Do the charges −1, −1 and 0.95 bind at masses 1, 0.9 and 1/2?

In the 3D continuum (ħ = 1), three particles with masses 1, 0.9 and 1/2 and charges −1, −1 and 0.95 have
H = p₁²/2 + 5p₂²/9 + p₃² + 1/r₁₂ − 0.95/r₁₃ − 0.95/r₂₃.
E is the bottom of the spectrum at zero total momentum.

Final and intermediate bounds are rounded outwards (lower ones down, upper ones up), with their coefficients rounded in the safe direction. The percentage comes from the printed numbers.

1. The threshold. The atom 13 has reduced mass 1/3 and energy −361/2400 and the atom 23 has reduced mass 9/28 and energy −3249/22400, so binding means E < −361/2400 ≈ −0.15042. Far away, particle 2 feels 1/(20r), so any binding has to come from short distances.

2. One exponential. Any state's mean energy bounds E from above. Put r₁₂ = x + y, r₁₃ = x + z, r₂₃ = y + z, with volume r₁₂r₁₃r₂₃ dx dy dz. For the weight exp(−αx − βy − γz), let Π = αβγ. In units of 1/Π³, the overlap (the integral of 1) is 2(α + β + γ)(αβ + αγ + βγ) − 4Π, and the integral of 1/r₁₂ is 2α²β² + (α + β + γ)Π. By parts, ψ = e^(−F) has ⟨p²⟩ = ⟨∇²F⟩/2. Between two exponentials with exponents a, b and a′, b′ at a particle, its p² gives (a + b)(a′ + b′) − (ab′ + a′b)(1 − cos θ), with θ the angle there, and the integral of 1 − cos θ₁ is 4α²(β + γ). Take ψ = exp(−13r₁₃/2 − r₂₃/2).
ψ² has (α, β, γ) = (13, 1, 14), Π = 182 and overlap 2·28·209 − 4·182 = 10976. 1/r₁₂ gives 2·13² + 5096 = 5434, 1/r₁₃ gives 2·182² + 5096 = 71344 and 1/r₂₃ gives 2·14² + 5096 = 5488.
Then p₁² gives (13/2)·71344 = 463736, p₂² gives (1/2)·5488 = 2744 and p₃² gives (13/2)·71344 + (1/2)·5488 = 466480. The kinetic energy is (1/2)·463736 + (5/9)·2744 + 466480 = 6298852/9 and the net attraction is −5434 + 0.95·71344 + 0.95·5488 = 67556.4.
Multiplying the exponents by λ gives ⟨H⟩ ≤ 63.7639λ² − 6.15491λ. At λ ≈ 0.04826, E ≤ −6.15491²/(4·63.7639) ≤ −0.14852. That is 1.3% above −361/2400.

3. Two exponentials. Take ψ = φ + 0.8χ, with φ = exp(−r₁₂ − 3r₁₃ − 13r₂₃) and χ = exp(−14r₁₃ − r₂₃).
φ² has (α, β, γ) = (8, 28, 32), Π = 7168 and overlap 2·68·1376 − 4·7168 = 158464. 1/r₁₂ gives 2·224² + 487424 = 587776, 1/r₁₃ gives 2·256² + 487424 = 618496 and 1/r₂₃ gives 2·896² + 487424 = 2093056.
Then p₁² gives 587776 + 3·618496 = 2443264, p₂² gives 587776 + 13·2093056 = 27797504 and p₃² gives 3·618496 + 13·2093056 = 29065216. The kinetic energy is (1/2)·2443264 + (5/9)·27797504 + 29065216 = 411569152/9 and the net attraction is −587776 + 0.95·618496 + 0.95·2093056 = 1988198.4.
φχ has (α, β, γ) = (18, 15, 31), Π = 8370 and overlap 2·64·1293 − 4·8370 = 132024. 1/r₁₂ gives 2·270² + 535680 = 681480, 1/r₁₃ gives 2·558² + 535680 = 1158408 and 1/r₂₃ gives 2·465² + 535680 = 968130. The three 1 − cos θ give 59616, 44100 and 126852.
Then p₁² gives 56·132024 − 14·59616 = 6558720, p₂² gives 14·132024 − 44100 = 1804236 and p₃² gives 240·132024 − 185·126852 = 8218140. The kinetic energy is (1/2)·6558720 + (5/9)·1804236 + 8218140 = 37499560/3 and the net attraction is −681480 + 0.95·1158408 + 0.95·968130 = 1338731.1.
χ² has (α, β, γ) = (28, 2, 30), Π = 1680 and overlap 2·60·956 − 4·1680 = 108000. 1/r₁₂ gives 2·56² + 100800 = 107072, 1/r₁₃ gives 2·840² + 100800 = 1512000 and 1/r₂₃ gives 2·60² + 100800 = 108000.
Then p₁² gives 14·1512000 = 21168000, p₂² gives 108000 and p₃² gives 14·1512000 + 108000 = 21276000. The kinetic energy is (1/2)·21168000 + (5/9)·108000 + 21276000 = 31920000 and the net attraction is −107072 + 0.95·1512000 + 0.95·108000 = 1431928.
Relative to φ², the other two have the weights 1.6·(3584/4185)³ ≈ 1.004934 and 0.64·(64/15)³ ≈ 49.71027. The sums are about 5659849 for the norm, 1645043000 for the kinetic energy and 74515060 for the attraction.
Multiplying the exponents by λ gives ⟨H⟩ ≤ 290.652λ² − 13.1655λ. At λ ≈ 0.02265, E ≤ −13.1655²/(4·290.652) ≤ −0.14908.

Result: E ≤ −361/2400, the threshold itself. The trial states reach only −0.14908, so they fail to prove binding. A large basis reaches −0.15160 (uncertified).